Moment hierarchy for the spin-1/2 XXZ model on the square lattice, Δ = 2

Spins 1/2 with Pauli matrices X, Y, Z sit on the infinite square lattice. Its 2D cell has one site (A), and A(1,0) is A shifted by (1,0) cells. Each cell's two bonds are equivalent, with J = 1: A–A(1,0), A–A(0,1).
H = Σ J (XᵢXⱼ + YᵢYⱼ + Δ ZᵢZⱼ) counts each bond once, with Δ = 2. Bound the ground-state energy per site, e.

Bounds and proved ranges are rounded outwards (lower ends down, upper ends up). Gaps and percentages come from the printed numbers.

Let t be the mean of ⟨XX + YY⟩ over the bonds and z that of ⟨ZZ⟩ over the bonds. Then e = 2t + 4z. Averaged over spin rotations about z, a bond has ⟨XX⟩ = ⟨YY⟩ = t/2. Squares give a first bound. Products are symmetrized, so that anticommuting strings cancel, and a string outside H is bounded by ±1.
Call A site 0 and A(1,0), A(−1,0), A(0,1), A(0,−1) sites 1 to 4, with T₁ = X₀X₁+X₀X₂+X₀X₃+X₀X₄+Y₀Y₁+Y₀Y₂+Y₀Y₃+Y₀Y₄ and T₂ = Z₀Z₁+Z₀Z₂+Z₀Z₃+Z₀Z₄. For V = 5.8 + 0.57 T₁ + T₂,
  0 ≤ V² = 33.64 + 6.612 T₁ + 11.6 T₂ + 0.3249 T₁² + 1.14 T₁T₂ + T₂².
On average T₁ = 4t, T₂ = 4z, T₁² ≤ 32 − 8z, T₁T₂ = −4t and T₂² ≤ 16, so 21.888 t + 43.8008 z ≥ −60.0368.
Multiplying by 0.09132 gives e ≥ −5.48257 + R, with the remainder R = 0.00119 t + 0.00012 z (rounded away from zero). Since t ≥ −2 and z ≥ −1, R ≥ −0.0025. So e ≥ −5.4851.

Any state bounds e from above. These repeat a unit along the given cell vectors, perhaps with commuting or disjoint gates on top, so that interval arithmetic can evaluate them on the infinite lattice.
optimized unit | repeated by | e ≤
two unentangled spins | (1,1) (1,−1) | −4 + 10⁻⁶
two spins with 4 commuting gates exp(−iθSᶻSᶻ), one a bond, in local axes | (1,1) (1,−1) | −4.3163
one 16-site cluster | (4,0) (0,4) | −4.2495
one 16-site cluster joined by three 4-site gates | (4,0) (0,4) | −4.3317

The matrix ⟨P†Q⟩ over any list of operators is positive semidefinite in every state. A ground state averaged over symmetries keeps its energy, so entries can be equated under translations and 8 point operations, and many vanish or coincide by spin symmetries and time reversal. Optimizing over the remaining entries, or moments, is a semidefinite program, whose dual certificate is verified in interval arithmetic. The list is centred on A, with 1 included, and reach is the sum of an operator's sites' distances from the centre, in bonds. For example, with A, A(1,0), A(−1,0), A(0,1) as sites 0 to 3, the matrix's real part includes
P \ Q | X₀ | X₁ | X₂ | iZ₀Y₂ | iZ₀Y₃
X₀ | 1 | (1/2)t | (1/2)t | (1/2)t | (1/2)t
X₁ | (1/2)t | 1 | ⟨X₁X₂⟩ | 0 | 0
X₂ | (1/2)t | ⟨X₁X₂⟩ | 1 | −z | 0
iZ₀Y₂ | (1/2)t | 0 | −z | 1 | ⟨Y₂Y₃⟩
iZ₀Y₃ | (1/2)t | 0 | 0 | ⟨Y₂Y₃⟩ | 1

rung | operators added (how many) | moments | e ≥ | relative gap to −4.3317 | uncertified t, z | seconds
1 | X, Y, Z to reach 1 (15); H's own bond strings to reach 1 (12) | 6 | −4.6611 | 7.6% | −0.65, −0.84 | <0.1
2 | X, Y, Z to reach 6 (255); H's own bond strings to reach 7 (192) | 300 | −4.6611 | 7.6% | −0.65, −0.84 | 0.7
3 | other Pauli strings on bonds to reach 5 (216) | 430 | −4.3868 | 1.3% | −0.39, −0.90 | 1
4 | products of spins two steps apart to reach 2 (126) | 835 | −4.3703 | 0.89% | −0.38, −0.90 | 3
5 | three-spin products to reach 2 (162) | 1394 | −4.3501 | 0.42% | −0.37, −0.90 | 4
6 | X, Y, Z to reach 7 (339); other Pauli strings on bonds to reach 7 (384); three-spin products to reach 5 (918) | 4003 | −4.3414 | 0.22% | −0.35, −0.91 | 38
Three-spin products live on connected triples.

Starting from rung 5's −4.3501, each group of operators is either dropped or extended by one shell, and the extensions' gains were used to choose rung 6:
operators | e ≥ if dropped | next reach (how many) | moments | e ≥ if extended
X, Y, Z | −4.3556 | 7 (339) | 1663 | −4.3498
H's own bond strings | −4.3549 | 9 (300) | 1629 | −4.3489
other Pauli strings on bonds | −4.3556 | 7 (384) | 1619 | −4.3485
products of spins two steps apart | −4.3535 | 4 (414) | 1997 | −4.3457
three-spin products | −4.3703 | 3 (486) | 1581 | −4.3430
Dropping three-spin products costs most, 0.0202 or 110% of that rung's gap. Of the extensions that were run, that of three-spin products gains most, 0.0071 or 39% of that rung's gap. Adding other Pauli strings on bonds gained 0.2743 at first, but only 0.0055 of that is lost by dropping them now.

Rung 6 raises the −5.4851 worked out above to −4.3414, with a separate certificate that isn't printed. So −4.3414 ≤ e ≤ −4.3317, which is 0.3317 to 0.3414 below the unentangled state's −4. Quantum Monte Carlo on 900 sites at temperature 1/10 gives an uncertified −4.3335 ± 0.0005. Minimizing and maximizing a mean under rung 5 and e ≤ −4.3317 bounds it too.
symmetry-averaged mean | rung 6, uncertified | best trial state | proved range
t | −0.350 | −0.330 | −0.455 to −0.278
z | −0.910 | −0.918 | −0.944 to −0.855
XX on A–A(1,1) (2 steps) | 0.033 | not run | 0.015 to 0.065
XX on A–A(2,0) (2 steps) | 0.020 | not run | 0.001 to 0.051
XX on A–A(2,1) (3 steps) | −0.015 | not run | −0.061 to 0.030
XX on A–A(3,0) (3 steps) | −0.010 | not run | −0.077 to 0.060
XX on A–A(2,2) (4 steps) | 0.009 | not run | not run

At other values of Δ, rung 5 and a state with commuting gates, its repeating unit and angles chosen afresh for each row, give these bounds, beside the rung's uncertified means:
Δ | e ≥ | e ≤ | relative gap | t | z | XX on A–A(1,1)
0.5 | −2.4542 | −2.3361 | 5.1% | −1.10 | −0.26 | 0.42
1 | −2.7882 | −2.5578 | 9.0% | −0.93 | −0.46 | 0.28
1.5 | −3.4824 | −3.4067 | 2.2% | −0.52 | −0.82 | 0.08
2.5 | −5.2755 | −5.2577 | 0.34% | −0.28 | −0.94 | 0.02
3 | −6.2274 | −6.2169 | 0.17% | −0.23 | −0.96 | 0.01
4 | −8.1689 | −8.1644 | 0.055% | −0.17 | −0.98 | 0.01